Bazley's bounds for two charged anyons with statistics parameter 3/4 in a trap

Two anyons in a plane gain the phase exp(iπα), α = 3/4, on exchange, and their wavefunction vanishes at contact. They have H = ½(p₁² + p₂² + r₁² + r₂²) + V in oscillator units, with V = 5/r at distance r. E is the lowest level with relative angular momentum −2 + α and an unexcited centre of mass.

Bounds are rounded outwards (lower ones down, upper ones up). Gaps and other percentages come from the printed numbers.

Write the state as f(r) times the free r^(5/4) exp(−r²/4). On f, H = 13/4 + K + V, and means ⟨…⟩ have the weight r^(7/2) exp(−r²/2). Here Krᵏ = k rᵏ − k(k + 5/2) rᵏ⁻², so Kr² = −9 + 2r². ⟨Krᵏ⟩ = 0 and ⟨r⟩ = μ = √2 Γ(11/4)/Γ(9/4) ≈ 2.007553 give ⟨r⁻¹⟩ = (2/7)μ, ⟨r²⟩ = 9/2, ⟨r³⟩ = (11/2)μ, ⟨r⁴⟩ = 117/4 and ⟨r⁵⟩ = (165/4)μ.

K has eigenfunctions f₀ = 1 and f₁ = 1 − (2/9)r², at 0 and 2, and ⟨f₁²⟩ = ⟨1 − (4/9)r² + (4/81)r⁴⟩ = 1 − 2 + 13/9 = 4/9. If P projects on the first n, Schwarz's inequality gives Bazley's V ≥ P(PV⁻¹P)⁻¹P. K plus this smaller operator is an n × n matrix with all other levels untouched, so its levels are lower bounds. V⁻¹ = r/5 needs
⟨f₀|r|f₀⟩ = ⟨r⟩ = μ
⟨f₀|r|f₁⟩ = ⟨r − (2/9)r³⟩ = μ − (11/9)μ = −(2/9)μ
⟨f₁|r|f₁⟩ = ⟨r − (4/9)r³ + (4/81)r⁵⟩ = μ − (22/9)μ + (55/27)μ = (16/27)μ.
Normalized, V⁻¹ ≈ [[0.4015, −0.1338], [−0.1338, 0.5353]], which is inverted before rounding.
n = 1 gives the level 5/(μ) ≈ 2.491, but f₁ stays at 2, so only E − 13/4 ≥ 2.
For n = 2, inverting and adding K gives [[2.717, 0.679], [0.679, 4.038]], with lowest eigenvalue 3.3775 − √(0.6605² + 0.679²) ≈ 2.430 < 4, so E − 13/4 ≥ 2.430.

From above, ⟨1/r − (2/9)r⟩ = (2/7)μ − (2/9)μ = (4/63)μ and ⟨1/r − (4/9)r + (4/81)r³⟩ = (2/7)μ − (4/9)μ + (22/81)μ = (64/567)μ give the Ritz matrix [[2.868, 0.956], [0.956, 4.549]], with lowest eigenvalue 3.7085 − √(0.8405² + 0.956²) ≈ 2.436. Here are the bounds on E − 13/4, with gaps relative to V's shift of this level, about 2.43.
n | lower | upper | gap
1 | 2.000 | 2.868 | 36%
2 | 2.4300 | 2.4356 | 0.23%
4 | 2.4311 | 2.4332 | 0.086%
8 | 2.43199 | 2.43258 | 0.024%
16 | 2.43228 | 2.43245 | 0.0070%
32 | 2.432377 | 2.432423 | 0.0019%
The last step divides the gap by 0.0070/0.0019 ≈ 3.7 ≈ 2^1.9, and 85% of the rest is the lower bound's, measured from the middle of the final enclosure. Even functions miss the cusp f′(0)/f(0) = 10/7. Inner projections and Rayleigh–Ritz on 6 powers of r, odd ones included (20 ms), give 2.43241609766 ≤ E − 13/4 ≤ 2.43241609780. Altogether 5.68241609766 ≤ E ≤ 5.68241609780.